Exactly solvable pieces for the mixed-spin (5/2, 1/2) Heisenberg model on a bond-depleted square lattice, J = (1, 1/3, 1/2)

Spins 5/2 (A and B sites) and 1/2 (C sites) sit on an infinite square lattice with 3/8 of its bonds removed. Its 2D cell has four sites (A, B1, B2, C), and A(1,0) is A shifted by (1,0) cells. Each cell's five bonds form three symmetry classes:
class 1, J₁ = 1: A–A(1,0) (making chains)
class 2, J₂ = 1/3: A–B1, A–B2 (making three-site paths)
class 3, J₃ = 1/2: B1–C, B2–C(0,−1) (making three-site paths)
H = Σ J Sᵢ·Sⱼ counts each bond once, with ħ = 1. Bound the ground-state energy per site, e.

Decimal bounds are rounded outwards (lower ones down, upper ones up). Gaps and percentages come from the printed numbers.

Let cₖ be the mean of ⟨S·S⟩ over class k. The classes have 1/4, 1/2 and 1/2 bonds per site, so e = (1/4)c₁ + (1/6)c₂ + (1/4)c₃. An operator inequality on a small piece, averaged over its symmetry copies, constrains c₁, c₂ and c₃ in any state. Minimizing e under such constraints gives a lower bound. A piece's sites are numbered as listed, and a sum of spins shares its letter with its quantum number.

Single bonds allow −35/4 ≤ c₁, c₂ ≤ 25/4 for spins 5/2 and 5/2 and −7/4 ≤ c₃ ≤ 5/4 for spins 1/2 and 5/2, so e ≥ −49/12, with the optimum c = (−35/4, −35/4, −7/4).

Stars.
(a) On the two-arm star {C, B1, B2(0,1)}, K = S₂+S₃ and T = S₁+K give S₁·K = (1/2)T(T+1) − (1/2)K(K+1) − 3/8, with minimum −3 at (K, T) = (5, 9/2) (next −5/2 at (4, 7/2), then −2 at (3, 5/2)). Its two bonds of class 3 give 2c₃ ≥ −3, which the last optimum's −7/2 violates.
(b) On the three-arm star {A, B1, A(1,0), A(−1,0)}, K = S₂+S₃+S₄ and T = S₁+K give S₁·K = (1/2)T(T+1) − (1/2)K(K+1) − 35/8, with minimum −85/4 at (K, T) = (15/2, 5) (next −75/4 at (13/2, 4), then −65/4 at (11/2, 3)). Its bonds 1–3, 1–4 (class 1) and 1–2 (class 2) give 2c₁ + c₂ ≥ −85/4, which the last optimum's −105/4 violates.
(c) On the four-arm star {A, B1, B2, A(1,0), A(−1,0)}, K = S₂+S₃+S₄+S₅ and T = S₁+K give S₁·K = (1/2)T(T+1) − (1/2)K(K+1) − 35/8, with minimum −55/2 at (K, T) = (10, 15/2) (next −25 at (9, 13/2), then −45/2 at (8, 11/2)). Its bonds 1–4, 1–5 (class 1) and 1–2, 1–3 (class 2) give 2c₁ + 2c₂ ≥ −55/2, which the last optimum's −35 violates.
By (a), (b) and (c), e = (1/8)(2c₃) + (1/12)(2c₁ + c₂) + (1/24)(2c₁ + 2c₂) ≥ −3/8 − 85/48 − 55/48 = −79/24, now at c = (−15/2, −25/4, −3/2).

Trial states give upper bounds.
Put B1 and B2 down and A and C up, reversing with each step along the first axis. Then 1 of 1, 2 of 2 and 2 of 2 bonds are antiparallel, so c = (−25/4, −25/4, −5/4) and e ≤ −35/12 < −2.9166.
On each antiparallel bond, with i up and j down, now apply exp(−2iθ SˣᵢSʸⱼ), and write s = sin θ, u = cos θ. These gates commute, and a partner of spin S shortens a site's mean spin by u^(2S). Summing 2S over a site's partners gives m = 20 (A), 6 (B1, B2) and 10 (C). With g = uᵐ⁻¹, a gated bond's ⟨S·S⟩ is multiplied by gᵢgⱼ + s(gᵢ + gⱼ):
  c₁ = −(25/4)u³⁸ − (25/2)su¹⁹
  c₂ = −(25/4)u²⁴ − (25/4)su⁵ − (25/4)su¹⁹
  c₃ = −(5/4)u¹⁴ − (5/4)su⁵ − (5/4)su⁹
At s = 0.06, c ≈ (−6.5608, −6.7193, −1.3670) and e ≤ −3.1018.

Each row keeps the pieces above it, except in the last column. Gaps run from the exact fractions above to the −3.1018 of the gated state, relative to its magnitude.
pieces added | inequalities kept for these pieces (the strongest for each left side) | e ≥ | gap | e ≥ from these and single bonds
single bonds | 6 | −4.0834 | 32% | −4.0834
stars | 7 | −3.2917 | 6.1% | −3.2917
Of the inequalities kept in all rows together, four aren't printed above, as no bound in the table needs them.

So −3.2917 ≤ e ≤ −3.1018. The gated state leaves slack 0.2660 in (a), 1.4091 in (b) and 0.9398 in (c). Multiplied by 1/8, 1/12 and 1/24, that is 18%, 62% and 21% of the gap of 0.1899 (101% in all, owing to rounding). With e ≤ −3.1018, the inequalities above force c₁ ≤ −5.221; −8.529 ≤ c₂ ≤ −3.235; −1.500 ≤ c₃ ≤ −0.740.